The magnetization curve of the spin-(1, 3/2, ½) Heisenberg branched chain

Each cell n ∈ ℤ has spins aₙ, bₙ and cₙ of lengths 1, 3/2 and ½ (ħ = 1), and

H = H₀ − h Sᶻ_total, with H₀ = Σₙ [aₙ·cₙ + cₙ·aₙ₊₁ + aₙ·bₙ].

Bound M, the ground state's Sᶻ per cell, for h ≥ 0.

Bounds on energies, M and h are rounded outwards (lower ones down, upper ones up). Widths come from the printed bounds.

Let e(h) be the ground-state energy per cell. At h = 1.6, the translates of

K = a₂·c₂ + 0.25 c₁·a₂ + 0.75 c₂·a₃ + a₂·b₂ − 1.25 aᶻ₂ − 0.35 aᶻ₃ − 1.6 bᶻ₂ − 1.6 cᶻ₂

add up to H. The lowest sectors of K begin at −4.803 for total Sᶻ = −½ (30 states), −5.019 for ½ (30), −5.0994 for 3/2 (23) and −5.025 for 5/2 (13). So e(1.6) ≥ −5.100.

Below, L ≤ e comes in the same way from clusters of up to eight spins, with optimized weights. These are separate certificates, which are not printed, and L(1.6) = −5.015 improves on the bound from K. A matrix-product state with ⟨H₀⟩ ≤ ε and magnetization m (both rounded safely) gives e ≤ U = ε − hm, rounded up. Reversing all spins shows that M ≥ 0 for h > 0. A ground state at h is a trial state at h′, so (h′ − h)M ≤ U(h) − L(h′), and the best h′ on each side gives the last column. A cluster certificate proves M = 3 for h > 4.001.

h | ε | m | U | L | proved M
0 | −3.4069 | 1 | −3.4069 | −3.44 | within ±1.01
0.4 | −3.4069 | 1 | −3.8069 | −3.8155 | 0.917 to 1.007
0.8 | −3.4069 | 1 | −4.2069 | −4.2134 | 0.978 to 1.011
1.2 | −3.4069 | 1 | −4.6069 | −4.6132 | 0.989 to 1.021
1.6 | −3.4069 | 1 | −5.0069 | −5.015 | 0.992 to 1.066
2 | −3.1637 | 1.123 | −5.4097 | −5.433 | 0.99 to 1.46
2.4 | −2.1668 | 1.5792 | −5.9568 | −5.993 | 1.30 to 1.88
2.8 | −1.0734 | 2 | −6.6734 | −6.706 | 1.70 to 2.14
3.2 | −0.4364 | 2.206 | −7.4956 | −7.527 | 1.97 to 2.41
3.6 | 0.5161 | 2.4865 | −8.4353 | −8.457 | 2.27 to 2.67
4 | 2.5 | 2.99999 | −9.49996 | −9.50001 | 2.60 to 3
4.4 | 2.5 | 3 | −10.7 | −10.7 | 3

The trial energy −3.4069 − h exceeds L(0) by at most 0.0331 and L(1.6) by at most 0.0081, so 1 − 0.0331/h ≤ M ≤ 1 + 0.0081/(1.6 − h) in between. For 0.4 ≤ h ≤ 1.2, this keeps M within 0.91 to 1.03, where 1 is 1/3 of saturation. The trial state at h = 0 has, averaged over n, ⟨aᶻₙ⟩ = −0.631, ⟨bᶻₙ⟩ = 1.231, ⟨cᶻₙ⟩ = 0.400, ⟨aₙ·cₙ⟩ = −0.600, ⟨cₙ·aₙ₊₁⟩ = −0.600 and ⟨aₙ·bₙ⟩ = −2.208.

At h = 0.8, the rows 0.4 and 1.6 give (−3.8155 + 4.2069)/0.4 ≤ M ≤ (−4.2069 + 5.015)/0.8. That interval depends on the cluster (a run of sites in the order a₁, b₁, c₁, a₂, …) as follows. The row c₁…a₃ beats the −5.100 of K on the same cluster, because K has simple weights in place of the optimal ones.

best of up to three clusters of each length, by the sum of both L | L(0.4) | L(1.6) | M(0.8) | width, as a part of saturation | time
a₁…a₂ | −4.044 | −5.075 | 0.40 to 1.09 | 23% | 0.07 s
c₁…a₃ | −3.851 | −5.043 | 0.88 to 1.05 | 5.7% | 0.1 s
a₁…c₂ | −3.841 | −5.035 | 0.91 to 1.04 | 4.3% | 0.4 s
c₁…c₃ | −3.8157 | −5.022 | 0.978 to 1.019 | 1.4% | 0.4 s
first table (up to 8 spins) | −3.8155 | −5.015 | 0.978 to 1.011 | 1.1% | 2 s

The rounded table can't prove an exactly flat plateau, but it limits how wide one can be. A state of magnetization M has ⟨H₀⟩ ≥ L + hM for every row of the first table. To be a ground state it must lie at or below every trial energy, which is possible only between the fields listed here for chosen values of M.

M | ⟨H₀⟩ ≥ | lowest h | highest h
0 | −3.44 | 0 | (−3.4069 + 3.44)/1 ≤ 0.04
1 | −3.4132 | 0 | (−3.1637 + 3.4132)/(1.123 − 1) ≤ 2.03
2 | −1.106 | (−1.106 + 2.1668)/(2 − 1.5792) ≥ 2.52 | (−0.4364 + 1.106)/(2.206 − 2) ≤ 3.26